Exactly solvable pieces for the SU(5) Heisenberg model on the maple-leaf lattice, J = (1/2, 1, 1/2)

SU(5) spins, each with five colours, sit on the infinite maple-leaf lattice (3⁴.6). Its 2D cell has six sites (A1 to A6), and A4(0,−1) is A4 shifted by (0,−1) cells. Each cell's 15 bonds form three symmetry classes:
class 1, J₁ = 1/2: A1–A2, A1–A5, A2–A5, A3–A4, A3–A6, A4–A6 (making triangles)
class 2, J₂ = 1: A1–A4(0,−1), A2–A6, A3–A5(−1,0) (making dimers)
class 3, J₃ = 1/2: A1–A3(1,0), A1–A6(0,−1), A2–A3, A2–A4(0,−1), A4–A5(−1,0), A5–A6 (making hexagons)
H = Σ J Pᵢⱼ counts each bond once, and Pᵢⱼ swaps two sites' colours. Bound the ground-state energy per site, e.

Decimal bounds are rounded outwards (lower ones down, upper ones up). Gaps and percentages come from the printed numbers.

Let pₖ be the mean of ⟨P⟩ over class k. The classes have 1, 1/2 and 1 bonds per site, so e = (1/2)p₁ + (1/2)p₂ + (1/2)p₃. An operator inequality on a small piece, averaged over its symmetry copies, constrains p₁, p₂ and p₃ in any state. Minimizing e under such constraints gives a lower bound. A piece's sites are numbered as listed. The sum C of all swaps within a set equals Σ (column − row) over the boxes of its Young diagram, which has at most five rows, and subsets' diagrams combine by the Littlewood–Richardson rule. Diagrams are given by row lengths, in the order of the C terms.

Single bonds allow −1 ≤ p₁, p₂, p₃ ≤ 1, so e ≥ −3/2, with the optimum p = (−1, −1, −1).

Stars.
(a) On the five-arm star {A1, A2, A5, A3(1,0), A4(0,−1), A6(0,−1)}, P₁₂+P₁₃+P₁₄+P₁₅+P₁₆ = C(1…6) − C(2…6) has minimum −4, at [2,1⁴] [2,1³] (C = −9, −5), and next −3, for example at [2,2,1,1] [2,2,1] (C = −5, −2). Its bonds 1–2, 1–3 (class 1), 1–5 (class 2) and 1–4, 1–6 (class 3) give 2p₁ + p₂ + 2p₃ ≥ −4, which the last optimum's −5 violates.
By p₂ ≥ −1 and (a), e = (1/4)p₂ + (1/4)(2p₁ + p₂ + 2p₃) ≥ −1/4 − 1 = −5/4, now at p = (−1/2, −1, −1).

Simplices gain nothing, as p = (−1/2, −1, −1) still satisfies both inequalities kept for these pieces: p₁ + p₂ + p₃ ≥ −3, from equal weights on the triangle {A1, A5, A3(1,0)}; and 3p₁ ≥ −3, from equal weights on the triangle {A1, A2, A5}.

Complete multipartite pieces gain nothing, as p = (−1/2, −1, −1) still satisfies both inequalities kept for these pieces: 2p₁ + p₂ + p₃ ≥ −4, from equal weights on the square {A1, A2, A5, A4(0,−1)} (opposite corners first); and 2p₁ + 2p₃ ≥ −4, from equal weights on the square {A1, A4(1,0), A5, A3(1,0)} (opposite corners first).

Pieces with weighted inner bonds gain nothing, as p = (−2/3, −1, −5/6) has the same energy and satisfies the earlier ones and all 74 inequalities kept for these pieces, which aren't listed here.

Trial states give upper bounds.
A group of n sites, antisymmetrized in n colours, has P = −1 inside. Between groups of n and m sites with s colours in common, ⟨P⟩ = s/(nm).
Colour {A1, A2(0,−1), A4(0,−1), A6(0,−1)} with 1,2,3,4, {A2, A3, A6, A5(−1,0)} with 1,2,3,5 and {A4, A1(0,1), A5(0,1), A3(1,1)} with 1,2,4,5, and repeat by (1,2) and (1,0). Then p₁ = (3 × (−1) + 8 × 3/16 + 1/4)/12 = −5/48, p₂ = −1 and p₃ = (3 × (−1) + 8 × 3/16 + 1/4)/12 = −5/48, so e ≤ −29/48 < −0.6041.
Colour {A1, A2, A5, A3(1,0), A4(0,−1)} with 1,2,3,4,5, {A4, A6, A1(0,1)} with 1,2,3, {A2(0,1), A3(0,1), A4(0,1), A6(0,1), A5(−1,1)} with 1,2,3,4,5 and {A1(0,2), A2(0,2), A5(0,2), A6(0,2), A3(1,2)} with 1,2,3,4,5, and repeat by (1,3) and (1,0). Then p₁ = (10 × (−1) + 8 × 1/5)/18 = −7/15, p₂ = (7 × (−1) + 2 × 1/5)/9 = −11/15 and p₃ = (7 × (−1) + 11 × 1/5)/18 = −4/15, so e ≤ −11/15 < −0.7333.
Random colours have e = 3/10, and the second state gains 31/30 on that.

Each row keeps the pieces above it, except in the last column. Gaps run from the exact fractions above to the −11/15 of the second state, relative to that gain.
pieces added | inequalities kept for these pieces (the strongest for each left side) | e ≥ | gap | e ≥ from these and single bonds
single bonds | 6 | −1.5000 | 74% | −1.5000
stars | 13 | −1.2500 | 50% | −1.2500
simplices | 2 | −1.2500 | 50% | −1.5000
complete multipartite pieces | 2 | −1.2500 | 50% | −1.5000
pieces with weighted inner bonds | 74 | −1.2500 | 50% | −1.5000
Of the inequalities kept in all rows together, 86 aren't printed above, as no bound in the table needs them.

So −1.2500 ≤ e ≤ −0.7333. The second state leaves slack 4/15 in p₂ ≥ −1 and 9/5 in (a). Multiplied by 1/4 and 1/4, that is 13% and 87% of the gap of 31/60. With e ≤ −11/15, single bonds and the lettered inequalities force p₁ ≤ 0.534; p₂ ≤ 0.534; p₃ ≤ 0.534.

Varying J₃ alone also uses:
  2p₁ + 2p₂ − p₃ ≥ −3, from weights 2 (1–2, 1–3) and −1 (2–3) on the triangle {A1, A2, A4(0,−1)}
  −p₁ + 2p₂ + 2p₃ ≥ −3, from weights 2 (1–2, 1–3) and −1 (2–3) on the triangle {A1, A4(0,−1), A6(0,−1)}
The bound is then a broken line:
J₃ | optimal p | e ≥
0 to 1/2 | (−5/6, −1, −2/3) | −11/12 − (2/3)J₃
1/2 to 4/5 | (−2/3, −1, −5/6) | −5/6 − (5/6)J₃
4/5 to 2 | (−3/5, −4/5, −1) | −7/10 − J₃